Bounds on ground-state correlations in the t–J model on the chain with third-neighbour bonds at n = 3/4

Spin-½ electrons move on an infinite one-dimensional lattice, and the operators c are projected so that no site is doubly occupied. The bonds are of two types:
  α (first neighbours): j–(j+1), with t = 1, J = 1
  β (third neighbours): j–(j+3), with t = −0.5, J = 0.25
Each site has four bonds.

  H = Σ_bonds [−t T_ij + J(S_i·S_j − (1/4) n_i n_j)],

with T_ij = Σ_σ (c†_iσ c_jσ + h.c.), n_i = n_i↑ + n_i↓ and S_i the spin at i. There are n = 3/4 electrons per site, and e is the ground-state energy per site. What can be proved about ⟨S_0·S_1⟩ and ⟨T_03⟩ and about other local means, in any ground state averaged over the translations and point symmetries of H?

Bounds and proved ranges are rounded outwards (lower ends down, upper ends up), and a tiny safety margin can shift even round values. Percentages and ratios come from the printed numbers.

Averaging also over spin rotations changes none of the means bounded here. The state's expectation values (moments) have the given density, and obey four more kinds of constraint. Minimizing and maximizing a mean over all symmetric moments that do so is a semidefinite program, whose dual certifies the range.

Positivity: ⟨O†O⟩ ≥ 0 for every O on one bond, and for all linear combinations of the following. Operators are taken from windows: those of radius 0 to 3, counted in bonds, around the sites 0 1 2 3 4 5 hold 6, 12, 18 and 24 sites. The largest supplies c_i. That of radius 0 supplies S_i; n_i; c†_i c_j; c_i c_j; ñ_i c_j; S_i c_j; S_i S_j; S_i c_l; ñ_i c_l. Here a pair i, j is a bond; l is two bonds from i; ñ_i = n_i − 2/3. Adjoints and all spin components are included. Positivity is also imposed for all O on the sites 0 1 2 3 4. These involve 594 moments and give e ≥ −0.9535.

Energy: a ground state lies below every trial state. Uncorrelated sites, filled at random, have energy −45/256. A Fermi sea with one fixed spin direction on each site in a quadrupled cell (a net spin of 0.12 per site, densities that differ by up to 0.61 on equivalent sites) gives e ≤ −0.6194. Matrix-product states of bond dimension 16, 40 and 100 give e ≤ −0.8903, −0.8968 and −0.8990. So the moments' energy is held below −0.8990.

Stationarity: ⟨[H, O]⟩ = 0 for every number-conserving O. A search among O of low degree gave two independent equations with no new moments.

Stability: the state is a ground state of H − μN for some chemical potential μ, so ⟨O†[H − μN, O]⟩ ≥ 0. This is imposed for linear combinations of one-site operators from the window of radius 0. Since μ is unknown, they have to conserve N. For Hermitian O it is the sum rule ⟨[O, [H, O]]⟩ ≥ 0:
  O = n_0 gives 2⟨T_01⟩ − ⟨T_03⟩ ≥ 0;
  O = Sᶻ_0 gives 0.5⟨T_01⟩ − (4/3)⟨S_0·S_1⟩ − 0.25⟨T_03⟩ − (1/3)⟨S_0·S_3⟩ ≥ 0.

The table has the proved ranges as constraints are added, and then as some are weakened again.
constraints | ⟨S_0·S_1⟩ | ⟨T_03⟩ | seconds
single bonds and energy | −0.563 to 0.102 | −0.501 to 0.462 | <0.1
positivity and energy | −0.294 to −0.107 | −0.464 to −0.067 | 3
+ stationarity | −0.294 to −0.107 | −0.464 to −0.067 | 3
+ stability | −0.294 to −0.107 | −0.464 to −0.067 | 3
all four, with the mean-field ceiling −0.6194 | −0.351 to 0.107 | −0.501 to 0.149 | 3
no energy ceiling | −0.351 to 0.138 | −0.501 to 0.151 | 2
no energy ceiling and no stability | −0.351 to 0.188 | −0.501 to 0.501 | 2
For ⟨S_0·S_1⟩, stationarity leaves the range as it is. With no ceiling it is 2.6 times as wide, and there stability cuts 9.3% of the range. For ⟨T_03⟩, stationarity leaves the range as it is. With no ceiling it is 1.6 times as wide, and there stability cuts 35% of the range.

With all constraints, the proved ranges are these, beside uncertified values.
mean | bonds apart | proved range | best trial state | mean field
⟨T_03⟩ | 1 | −0.464 to −0.067 | −0.159 | −0.094
⟨T_01⟩ | 1 | 0.214 to 0.466 | 0.413 | 0.320
⟨T_02⟩ | 2 | −0.217 to 0.334 | 0.183 | −0.018
⟨T_04⟩ | 2 | −0.341 to 0.190 | −0.117 | 0.000
⟨T_05⟩ | 3 | −0.301 to 0.316 | −0.032 | 0.073
⟨S_0·S_1⟩ | 1 | −0.294 to −0.107 | −0.238 | −0.075
⟨S_0·S_3⟩ | 1 | −0.312 to 0.103 | −0.011 | −0.063
⟨S_0·S_2⟩ | 2 | −0.128 to 0.126 | −0.001 | 0.031
⟨S_0·S_4⟩ | 2 | −0.260 to 0.119 | −0.033 | 0.153
⟨S_0·S_5⟩ | 3 | −0.421 to 0.250 | 0.020 | −0.063
⟨n_0 n_3⟩ | 1 | 0.499 to 0.617 | 0.553 | 0.555
⟨n_0 n_1⟩ | 1 | 0.500 to 0.599 | 0.524 | 0.508
⟨n_0 n_4⟩ | 2 | 0.499 to 0.636 | 0.557 | 0.613
⟨n_0 n_2⟩ | 2 | 0.504 to 0.622 | 0.544 | 0.510
⟨n_0 n_5⟩ | 3 | 0.433 to 0.691 | 0.560 | 0.557

The sign of the spin correlation is antiferromagnetic for ⟨S_0·S_1⟩, and left open for ⟨S_0·S_3⟩, ⟨S_0·S_2⟩, ⟨S_0·S_4⟩ and ⟨S_0·S_5⟩. The ranges exclude the mean-field value of ⟨S_0·S_1⟩ and ⟨S_0·S_4⟩. The energy itself is known to 7.5% of the 0.7232 gained over the uncorrelated sites: −0.9535 ≤ e ≤ −0.8990.